# Squares built from the electrons' equations of motion: the out-of-plane π electrons of the cation [B+]=C=C=C=C with its B–C2–C3 angle at 140°

The cation C₄H₂B⁺ (SMILES [B+]=C=C=C=C, with its heavy atoms numbered from the left), with its B–C2–C3 angle set to 140°. Bond lengths in Å: C2–C3 1.29; C4–C5 1.30. We keep 4 electrons in 5 atom-centred combinations of RHF/6-31G orbitals, and freeze the other 26. They are 1 = p(B), 2 = p(C2), 3 = p(C3), 4 = p(C4), 5 = p(C5). Only the Coulomb integrals (pp|qq) are kept, and the mean field of the others is included in h. Off-diagonal elements of h that are smaller than 20 millihartree are dropped.

H = Σ h_pq E_pq + ½ Σ (pq|rs) (E_pq E_rs − δ_qr E_ps), where E_pq = a†_p↑ a_q↑ + a†_p↓ a_q↓. It is defined by these rounded integrals, in units of 10 millihartree, with h_pq = h_qp and (pq|rs) = (qp|rs) = (rs|pq). Any others are zero.
h11 = −89, h22 = −138, h33 = −148, h44 = −150, h55 = −121, h12 = −15, h13 = 2, h23 = −17, h24 = 3, h34 = −18, h35 = 3, h45 = −16
(11|11) = 50, (11|22) = 31, (11|33) = 20, (11|44) = 14, (11|55) = 10, (22|22) = 66, (22|33) = 35, (22|44) = 20, (22|55) = 13, (33|33) = 67, (33|44) = 35, (33|55) = 19, (44|44) = 66, (44|55) = 34, (55|55) = 63

Proved bounds are rounded outwards, and the gaps between them come from the printed numbers. Means, estimates and other approximate numbers below are rounded one at a time, so a list of them can miss its exact total in the last digit, and one that shows as zero may just be small. The bounds and gains that are used to compare choices come from unrounded coefficients, so a proof with rounded ones can differ from them. Choices that are combined are tuned again together, so their gains do not simply add.

The aim is to bound the lowest energy E of 4 electrons from below, with one pair of squares for each spin orbital. Write a1 = a_1↑, s1↓ = 2 a†_1↓ a_1↓ − 1, z1 = E_11 − 1, T12 = E_12 + E_21 and |A|² = A†A. In these terms,
H = −415 + 11 z1 − 6 z2 − 5.5 z3 − 14 z4 − 13.5 z5 − 15 T12 + 2 T13 − 17 T23 + 3 T24 − 18 T34 + 3 T35 − 16 T45 + 25 z1² + 33 z2² + 33.5 z3² + 33 z4² + 31.5 z5² + 31 z1 z2 + 20 z1 z3 + 14 z1 z4 + 10 z1 z5 + 35 z2 z3 + 20 z2 z4 + 13 z2 z5 + 35 z3 z4 + 19 z3 z5 + 34 z4 z5

## A trial state

For an upper bound use a Gutzwiller state ψ. Start from the determinant with these molecular orbitals, given as unnormalized combinations of orbitals 1 to 5:
two electrons in each of (−3, −1, 21, 47, 50) and (17, 50, 34, 1, −13)
Expand it in occupations of the original orbitals, and multiply each term by g_p for every doubly occupied p, with g = (0.75, 0.7, 0.7, 0.95, 0.45).
Summing exactly over its determinants gives, after rounding,
⟨z⟩ ≈ (−0.81, 0.13, −0.23, 0.09, −0.18), with the variances (0.16, 0.37, 0.36, 0.36, 0.31)
⟨T12⟩ ≈ 0.91, ⟨T13⟩ ≈ 0.60, ⟨T23⟩ ≈ 1.55, ⟨T24⟩ ≈ −0.08, ⟨T34⟩ ≈ 0.82, ⟨T35⟩ ≈ 0.24, ⟨T45⟩ ≈ 1.66
and E ≤ −456.85.

## The squares

The commutator [a_p, H] is a sum of hops h_pq a_q, plus a_p times the potential of the other electrons. Take an operator of that form, with adjustable coefficients:
B_p = (φ_p + Δ_p s_p↓) a_p + Σ f_pq a_q, with φ_p = v_p + Σ Λ_pq z_q, and both sums over q ≠ p.
If B_p were exactly [a_p, H − μN], and removing an electron from p and adding one to it each cost a sharp energy w, measured from the chemical potential μ, then w a_p + B_p and w a_p† − B_p† would both annihilate the ground state. Scaling w and B_p together only changes the weight of their squares, so our w needn't be that energy. So let G_p be (|w a_p + B_p|² + |w a_p† − B_p†|²)/4w, plus the same with the spins exchanged. Its terms with six fermion operators cancel, and expanding gives
G_p = w/2 + ½ Σ f_pq (1 − Λ_pq/2w) T_pq + Δ_p (2 z_p² − 1) + (1 + Δ_p/w) φ_p z_p + (Σ f_pq² + Δ_p² + φ_p²)/2w ≥ 0.
We allow an f_pq only where h_pq isn't zero. Then f_pq + f_qp ≈ 2 h_pq would pay for a whole hop, though it is usually best to pay for only part. Each Δ_p takes 2 Δ_p z_p² out of the repulsion, and the constant is least when w² ≈ Σ f_pq² + Δ_p² + v_p². Whatever hopping is left over can still be bounded by filling levels, and whatever repulsion is left over can be dropped, so long as it stays positive.

## Using only each orbital's own repulsion

Begin with every Λ = 0. For charges that add up to zero, the repulsion is at least about 11.28 Σ z², so equal Δ could be at most about 5.6. Tuning all the coefficients numerically, and keeping the best of five attempts after rounding, gives
w1 = 11.4, B1 = (13.3 + 7.5 s1↓) a1 − 5.7 a2 − 2.1 a3
w2 = 8.5, B2 = (−0.5 + 4.5 s2↓) a2 − 4.3 a1 − 5.8 a3 + 0.1 a4
w3 = 23.9, B3 = (4.2 + 7 s3↓) a3 − 4.5 a1 − 16.4 a2 − 14.9 a4 − 1.9 a5
w4 = 12.8, B4 = (−0.8 + 3.8 s4↓) a4 + 0.2 a2 − 8 a3 − 9.2 a5
w5 = 14.2, B5 = (5.7 + 9.4 s5↓) a5 − 1.1 a3 − 10.2 a4

Expanded and rounded, without the terms that round to zero, these give
G1 ≈ 10 + 22.1 z1 − 2.9 T12 − 1.1 T13 + 15 z1²
G2 ≈ 4 − 0.8 z2 − 2.2 T12 − 2.9 T23 + 0.1 T24 + 9 z2²
G3 ≈ 17.1 + 5.4 z3 − 2.3 T13 − 8.2 T23 − 7.5 T34 − T35 + 14 z3²
G4 ≈ 9 − z4 + 0.1 T24 − 4 T34 − 4.6 T45 + 7.6 z4²
G5 ≈ 5.7 + 9.5 z5 − 0.6 T35 − 5.1 T45 + 18.8 z5²

What the unrounded G leave is
H − Σ G ≈ −460.8 − 11.1 z1 − 5.2 z2 − 10.9 z3 − 13 z4 − 23 z5 − 10 T12 + 5.3 T13 − 5.9 T23 + 2.9 T24 − 6.6 T34 + 4.5 T35 − 6.3 T45 + 10 z1² + 24 z2² + 19.5 z3² + 25.4 z4² + 12.7 z5² + 31 z1 z2 + 20 z1 z3 + 14 z1 z4 + 10 z1 z5 + 35 z2 z3 + 20 z2 z4 + 13 z2 z5 + 35 z3 z4 + 19 z3 z5 + 34 z4 z5
Exact elimination shows that its quadratic part W(z), before rounding, is nonnegative for charges that add up to zero, so we can drop the square W(z − m), with the tuned centre m = (−0.55, −0.27, 0.16, −0.2, −0.14), which has the same sum as z. With the unrounded coefficients, that leaves a constant of at least −295.64 and a matrix of terms in the E_pq whose eigenvalues, rounded down, are −45.27, −42.64, −42.58, −28.77 and −17.13. Filling the lowest gives E ≥ −295.64 − 2·45.27 − 2·42.64 = −471.46.

The lower bound is at most 14.61 below the upper bound. Evaluating each nonnegative part in ψ shows where that slack lies.

| part | slack |
| --- | --- |
| G1 | 1.27 |
| G2 | 0.95 |
| G3 | 1.27 |
| G4 | 0.78 |
| G5 | 1.70 |
| the dropped square W(z − m) | 6.41 |
| the one-electron part, above its minimum | 2.22 |
| rounding of the total and of the rows above | 0.01 |

## Adding the other orbitals' charges

The Δ are limited by the patterns of charges on which W nearly vanishes, and it is smallest on about (1.0, −0.6, −0.1, 0.6, −0.9). These squares make each charge fluctuate, but say nothing about how different charges are correlated, so the bound acts as if they fluctuated together in the cheapest way. A term Λ_pq lets G_p limit the covariance of z_p and z_q, so it should help most where the covariance that the bound assumes is furthest from that in ψ. The table has every pair. The last column is the gain from allowing that pair's two Λ (computed, allowing several squares for each orbital, and not proved).

| pair | covariance that the bound assumes | in ψ | gain |
| --- | --- | --- | --- |
| 1–2 | −0.10 | −0.09 | 0.07 |
| 1–3 | 0.06 | −0.05 | 0.22 |
| 1–4 | −0.02 | −0.01 | 0.02 |
| 1–5 | −0.02 | −0.01 | 0.07 |
| 2–3 | −0.26 | −0.23 | 0.80 |
| 2–4 | 0.23 | −0.02 | 0.88 |
| 2–5 | −0.11 | −0.03 | 0.27 |
| 3–4 | −0.34 | −0.08 | 1.78 |
| 3–5 | 0.20 | −0.01 | 0.82 |
| 4–5 | −0.22 | −0.25 | 0.38 |

A pair can help with others though not alone, so we start from all those in the table, and leave out each in turn, smallest gain first, if 90% of their combined gain remains. With several squares still allowed, all the pairs in the table would together gain about 3.45, and 2–3, 3–4 and 3–5 alone give 3.11 of that. Tuning again as before, with just one G for each orbital, gives
w1 = 10.4, B1 = (12.1 + 7 s1↓) a1 − 5.2 a2 − 1.7 a3
w2 = 10.8, B2 = (−0.5 + 6 s2↓ + z3) a2 − 5.4 a1 − 6.9 a3 + 0.3 a4
w3 = 27.3, B3 = (6.1 + 11.8 s3↓ + 3.5 z2 + 10.2 z4 + 4.8 z5) a3 − 4.5 a1 − 17.1 a2 − 13.8 a4 − 1.4 a5
w4 = 24.5, B4 = (−0.9 + 9 s4↓ + 3.3 z3) a4 + 0.6 a2 − 14.2 a3 − 17.2 a5
w5 = 6.7, B5 = (2.6 + 4.6 s5↓ − z3) a5 − 0.4 a3 − 4.7 a4

Expanded and rounded, without the terms that round to zero, these give
G1 ≈ 9 + 20.2 z1 − 2.6 T12 − 0.9 T13 + 14 z1²
G2 ≈ 4.6 − 0.8 z2 − 2.7 T12 − 3.3 T23 + 0.2 T24 + 12 z2² + 1.6 z2 z3
G3 ≈ 14.3 + 0.8 z2 + 8.7 z3 + 2.3 z4 + 1.1 z5 − 2.3 T13 − 8 T23 − 5.6 T34 − 0.6 T35 + 0.2 z2² + 23.6 z3² + 1.9 z4² + 0.4 z5² + 5 z2 z3 + 1.3 z2 z4 + 0.6 z2 z5 + 14.6 z3 z4 + 6.9 z3 z5 + 1.8 z4 z5
G4 ≈ 15.1 − 0.1 z3 − 1.2 z4 + 0.3 T24 − 6.6 T34 − 8.6 T45 + 0.2 z3² + 18 z4² + 4.5 z3 z4
G5 ≈ 2.5 − 0.4 z3 + 4.4 z5 − 0.2 T35 − 2.4 T45 + 0.1 z3² + 9.2 z5² − 1.7 z3 z5

What the unrounded G leave is
H − Σ G ≈ −460.6 − 9.2 z1 − 6 z2 − 13.7 z3 − 15 z4 − 19 z5 − 9.7 T12 + 5.1 T13 − 5.7 T23 + 2.6 T24 − 5.8 T34 + 3.9 T35 − 5.1 T45 + 11 z1² + 20.8 z2² + 9.6 z3² + 13.1 z4² + 21.9 z5² + 31 z1 z2 + 20 z1 z3 + 14 z1 z4 + 10 z1 z5 + 28.4 z2 z3 + 18.7 z2 z4 + 12.4 z2 z5 + 15.9 z3 z4 + 13.8 z3 z5 + 32.2 z4 z5
Exact elimination shows that its quadratic part W(z), before rounding, is nonnegative for charges that add up to zero, so we can drop the square W(z − m), with the tuned centre m = (−0.57, −0.11, −0.02, −0.13, −0.17), which has the same sum as z. With the unrounded coefficients, that leaves a constant of at least −303.13 and a matrix of terms in the E_pq whose eigenvalues, rounded down, are −42.64, −40.33, −40.32, −28.26 and −16.14. Filling the lowest gives E ≥ −303.13 − 2·42.64 − 2·40.33 = −469.07.

The lower bound is at most 12.22 below the upper bound. Evaluating each nonnegative part in ψ shows where that slack lies.

| part | slack |
| --- | --- |
| G1 | 1.25 |
| G2 | 1.24 |
| G3 | 1.66 |
| G4 | 1.56 |
| G5 | 0.92 |
| the dropped square W(z − m) | 3.67 |
| the one-electron part, above its minimum | 1.91 |
| rounding of the total and of the rows above | 0.01 |

## Result

So −469.07 ≤ E ≤ −456.85 is proved for this Hamiltonian. The window is 12.22 wide (about 122 millihartree). Diagonalizing in floating point gives E ≈ −457.68, which isn't part of the proof.